Replacing an exponential by a rational function for an exponential well in three dimensions

(a) A particle in three dimensions has H = −∇² + V with V = −4/r − 6e^(−r) (ħ²/2m = 1). E₀ is its lowest energy. Enclose E₀ using only rational arithmetic for the lower bound.
(b) E₀ is its lowest energy with angular momentum ℓ = 1. The rest is as in (a).
(c) E₀ is its lowest energy with angular momentum ℓ = 2. The rest is as in (a).

Bounds are rounded outwards (lower ones down, upper ones up). Gaps and percentages come from the rounded numbers as printed.

(a) The ground state has no node, so work among radial states. Here ∇²ψ = ψ″ + 2ψ′/r, with weight r².

For real W(r), integrating ‖ψ′ + Wψ‖² by parts gives H = A†A + U, with A = d/dr + W and U = V + div W − W², where div W = W′ + 2W/r (it is enough to treat ψ that vanish near r = 0). As A†A ≥ 0, E₀ ≥ inf U, and a number lies under U if the difference can be written with no negative term. Cutting the series of e^r makes the well deeper, so V may be replaced by a rational function under it.

With V ≥ −4/r − 6/(1 + r) and W = (11r + 8)/(4(r + 1)),
  div W − W² = −(121r³ + 88r² − 100r − 64)/(16r(r + 1)²)
  (r + 1)²(U + 31/4) = 3r²/16 ≥ 0
so E₀ ≥ −31/4 = −7.75.

With V ≥ −4/r − 6/(1 + r + r²/2) and W = 3(9r + 7)/(10(r + 1)),
  div W − W² = −3(243r³ + 198r² − 193r − 140)/(100r(r + 1)²)
  r(r + 1)²(r² + 2r + 2)(U + 227/30) = 83r⁵/300 + 431r⁴/75 + 1289r³/300 − 27r²/10 − 133r/150 + 2/5 = r(r − 1/3)²(83r²/300 + 2669r/450 + 411/50) + (81/40)(r − 4/9)² + 311r²/3240 ≥ 0
so E₀ ≥ −227/30 > −7.567.

Upper bound. With the true V, ψ = e^(−ar) has ⟨H⟩ = a² − 4a − 6(2a/(2a + 1))³, least near a = 2.37. For a = 7/3, E₀ ≤ 49/9 − 28/3 − 6(14/17)³ < −7.239.

So −7.567 ≤ E₀ ≤ −7.239, a gap of 5.8% of the kinetic energy (5.62). Numerically (uncertified) E₀ ≈ −7.2613. On the same scale the lower bounds −7.750 and −7.567 miss it by 8.7% and 5.4%, and the upper by 0.40%.

(b) Writing ψ = rYf(r), with Y a spherical harmonic, makes f a radial function in 5 dimensions, with ∇²f = f″ + 4f′/r and weight r⁴.

For real W(r), integrating ‖f′ + Wf‖² by parts gives H = A†A + U, with A = d/dr + W and U = V + div W − W², where div W = W′ + 4W/r (it is enough to treat f that vanish near r = 0).

With V ≥ −4/r − 6/(1 + r) and W = (5r + 4)/(3(r + 1)),
  div W − W² = −(25r³ − 20r² − 95r − 48)/(9r(r + 1)²)
  r(r + 1)²(U + 149/45) = 8r³/15 − 52r²/45 − 2r/15 + 4/3 = (r − 3/2)²(8r/15 + 4/9) + 1/3 ≥ 0
so E₀ ≥ −149/45 > −3.312.

With V ≥ −4/r − 6/(1 + r + r²/2) and W = 3/2,
  div W − W² = −3(3r − 8)/(4r)
  r(r² + 2r + 2)(U + 8/3) = 5r³/12 + 17r²/6 − 43r/6 + 4 = (r − 1)²(5r/12 + 167/48) + (3/16)(r − 5/3)² ≥ 0
so E₀ ≥ −8/3 > −2.667.

With V ≥ −4/r − 6/(1 + r + r²/2 + r³/6) and W = 31/20,
  div W − W² = −31(31r − 80)/(400r)
  r(r³ + 3r² + 6r + 6)(U + 37/15) = 77r⁴/1200 + 957r³/400 + 1397r²/200 − 4483r/200 + 66/5 = r(r − 1)²(77r/1200 + 121/48) + (957/80)(r − 21/20)² + 89r/480 + 363/32000 ≥ 0
so E₀ ≥ −37/15 > −2.467.

Upper bound. With the true V, f = e^(−ar) has ⟨H⟩ = a² − 2a − 6(2a/(2a + 1))⁵, least near a = 1.58. For a = 8/5, E₀ ≤ 64/25 − 16/5 − 6(16/21)⁵ < −2.180.

So −2.467 ≤ E₀ ≤ −2.180, a gap of 11% of the kinetic energy (2.51). Numerically (uncertified) E₀ ≈ −2.1885. On the same scale the lower bounds −3.312, −2.667 and −2.467 miss it by 45%, 19% and 11%, and the upper by 0.34%.

(c) Writing ψ = r²Yf(r), with Y a spherical harmonic, makes f a radial function in 7 dimensions, with ∇²f = f″ + 6f′/r and weight r⁶.

For real W(r), integrating ‖f′ + Wf‖² by parts gives H = A†A + U, with A = d/dr + W and U = V + div W − W², where div W = W′ + 6W/r (it is enough to treat f that vanish near r = 0).

With V ≥ −4/r − 6/(1 + r) and W = 4/3,
  div W − W² = −8(2r − 9)/(9r)
  r(r + 1)(U + 2) = 2r²/9 − 16r/9 + 4 = (2/9)(r − 4)² + 4/9 ≥ 0
so E₀ ≥ −2.

With V ≥ −4/r − 6/(1 + r + r²/2) and W = (2r + 3)/(2(r + 1)),
  div W − W² = −(4r³ − 12r² − 49r − 36)/(4r(r + 1)²)
  r(r + 1)²(r² + 2r + 2)(U + 65/57) = 8r⁵/57 + 89r⁴/57 − 859r³/228 − 215r²/38 + 1001r/114 + 10 = (r − 2)²(8r³/57 + 121r²/57 + 949r/228 + 5/2) + 81r/38 ≥ 0
so E₀ ≥ −65/57 > −1.141.

Upper bound. With the true V, f = e^(−ar) has ⟨H⟩ = a² − 4a/3 − 6(2a/(2a + 1))⁷, least near a = 1.10. For a = 1, E₀ ≤ 1 − 4/3 − 6(2/3)⁷ = −499/729 < −0.684.

So −1.141 ≤ E₀ ≤ −0.684, a gap of 38% of the kinetic energy (1.20). Numerically (uncertified) E₀ ≈ −0.6945. On the same scale the lower bounds −2.000 and −1.141 miss it by 109% and 37%, and the upper by 0.88%.